Closed-form bounds for a 15-site piece of the square lattice in the Hubbard model

The sites, with one orbital each, lie on a square grid:

     1   2       3   4
     5   6   7   8   9
    10  11  12
13  14  15

The 19 nearest-neighbour bonds are 1–2, 3–4, 5–6–7–8–9, 10–11–12, 13–14–15, 1–5, 2–6, 3–8, 4–9, 5–10, 6–11, 7–12, 10–14 and 11–15. The Hamiltonian is H = −t Σ hᵢⱼ + U Σ nᵢ↑nᵢ↓, where hᵢⱼ = Σσ (c†ᵢσ cⱼσ + h.c.) hops along a bond. Here t = 1 and U = 3, so energies are in units of t.

We bracket E₀, the lowest energy of this finite lattice model with 15 electrons, from the bond graph and its spectrum. Working figures are rounded, while bounds come from interval arithmetic.

Bounds are rounded outwards (lower ones down, upper ones up), and working figures to the nearest. Gaps and percentages come from the printed bounds, and a percentage after “at least” is rounded down.

The graph is bipartite, with the eight sites 1, 4, 6, 8, 10, 12, 13 and 15 on one sublattice and seven on the other, so by Lieb's theorem the ground state has spin 1/2. Its adjacency matrix A has three zero eigenvalues, and the others are ±x, where y = x² solves y⁶ − 19y⁵ + 127y⁴ − 372y³ + 471y² − 211y + 28 = 0. So x = 2.8984, 2.1632, 1.7832, 1.4271, 0.6850 and 0.4841. Dropping the repulsion gives E₀ ≥ −2Σx ≥ −18.883.

At half filling the repulsion equals 1.5Σ(nᵢ − 1)². Give each site all of its repulsion and half of each hop. Its d neighbours act as one orbital with hopping √d/2, so that star's lowest energy is 0.75 − √(0.5625 + d). With one of degree 1, seven of degree 2, five of degree 3 and two of degree 4, E₀ ≥ −0.5000 − 7×0.8508 − 5×1.1375 − 2×1.3861 = −14.9153.

Langer and Mattis's bound splits H − 11.25 by spin, into two copies of Tσ + 0.75Σsᵢ(nᵢσ − ½), where Tσ is one spin's hopping and sᵢ = 2nᵢ,−σ − 1 = ±1 is conserved. With s the diagonal matrix of those signs, each is at least −½tr√(A² + 0.5625 − 0.75(As + sA)). Changing sign on one sublattice reverses only the last term, so by concavity it can be dropped:
E₀ ≥ 11.25 − tr√(A² + 0.5625) ≈ 11.25 − 2(2.9939 + 2.2895 + 1.9345 + 1.6122 + 1.0157 + 0.8927) − 3×0.75 = −12.4770, and the certified bound is E₀ ≥ −12.477.

Counting closed walks avoids the eigenvalues. From tr A² = 38, Jensen's inequality gives E₀ ≥ 11.25 − 15√(38/15 + 0.5625) ≥ −15.143. The graph has 19 bonds, 34 two-bond paths, 61 three-bond paths, 13 three-armed stars, five 4-cycles, 19 tailed 4-cycles and three 6-cycles, so tr A⁴ = 2×19 + 4×34 + 8×5 = 214 and tr A⁶ = 2×19 + 12×34 + 6×61 + 12×13 + 48×5 + 12×19 + 12×3 = 1472. The Gauss rule with these moments of y = x² has nodes at the roots of 883y² − 6974y + 5070, 0.8101 and 7.0880, with weights 10.8826 and 4.1174. It can only overestimate √(y + 0.5625), whose fourth derivative is negative, so E₀ ≥ −12.889, which recovers 85% of the 2.666 that Jensen lost.

For upper bounds, let the two spins fill the negative levels of −A with opposite staggered potentials ±Δ. At Δ = 1, with ω = √(x² + Δ²), each eigenvalue ±x contributes −x²/ω to the hopping energy and Δ/ω to the total staggered moment.

x | eigenvalues | ω | x²/ω | Δ/ω
2.8984 | 2 | 3.0661 | 2.7399 | 0.3261
2.1632 | 2 | 2.3832 | 1.9635 | 0.4196
1.7832 | 2 | 2.0445 | 1.5553 | 0.4891
1.4271 | 2 | 1.7426 | 1.1687 | 0.5739
0.6850 | 2 | 1.2121 | 0.3871 | 0.8250
0.4841 | 2 | 1.1110 | 0.2109 | 0.9001
0.0000 | 3 | 1.0000 | 0.0000 | 1.0000

The hopping energy is −16.0508, and the moment per site is m = 0.67117. Each site's double occupancy is (1 − mᵢ²)/4, and uneven moments only lower the total, so this spin-density wave's repulsion is at most 11.25(1 − m²) ≈ 6.1822, and E₀ ≤ −9.868. A self-consistent unrestricted determinant reaches −9.924, with |n↑ − n↓| = 0.80 (13), 0.75 (3, 9), 0.73 (15), 0.72 (4, 12), 0.71 (1, 2), 0.63 (10), 0.62 (5), 0.61 (8), 0.60 (6), 0.57 (7), 0.56 (14) and 0.55 (11) on the sites in brackets.

A product of singlets puts the two-electron ground state on 2–6, 3–8, 4–9, 5–10, 7–12, 11–15 and 13–14 (1.5 − √6.25 = −1.0000 each), and leaves one electron on site 1. The other 12 bonds average to zero, so E₀ ≤ −7.000.

With the unrestricted determinant, −12.477 ≤ E₀ ≤ −9.924, a gap of 26% of that state's binding energy from separate sites. A matrix-product state of bond dimension 200 reaches −10.936, so at least 39% of that gap is on the upper side. The ground state is also a trial state at any other U′, with energy E₀ + (U′ − 3)D, where D = Σ⟨nᵢ↑nᵢ↓⟩. Langer and Mattis's bound is −17.469 at U′ = 0.5 and −7.883 at U′ = 7.5, so (−7.883 + 10.936)/4.5 ≤ D ≤ (−10.936 + 17.469)/2.5. The mean double occupancy D/15 therefore lies between 0.045 and 0.175.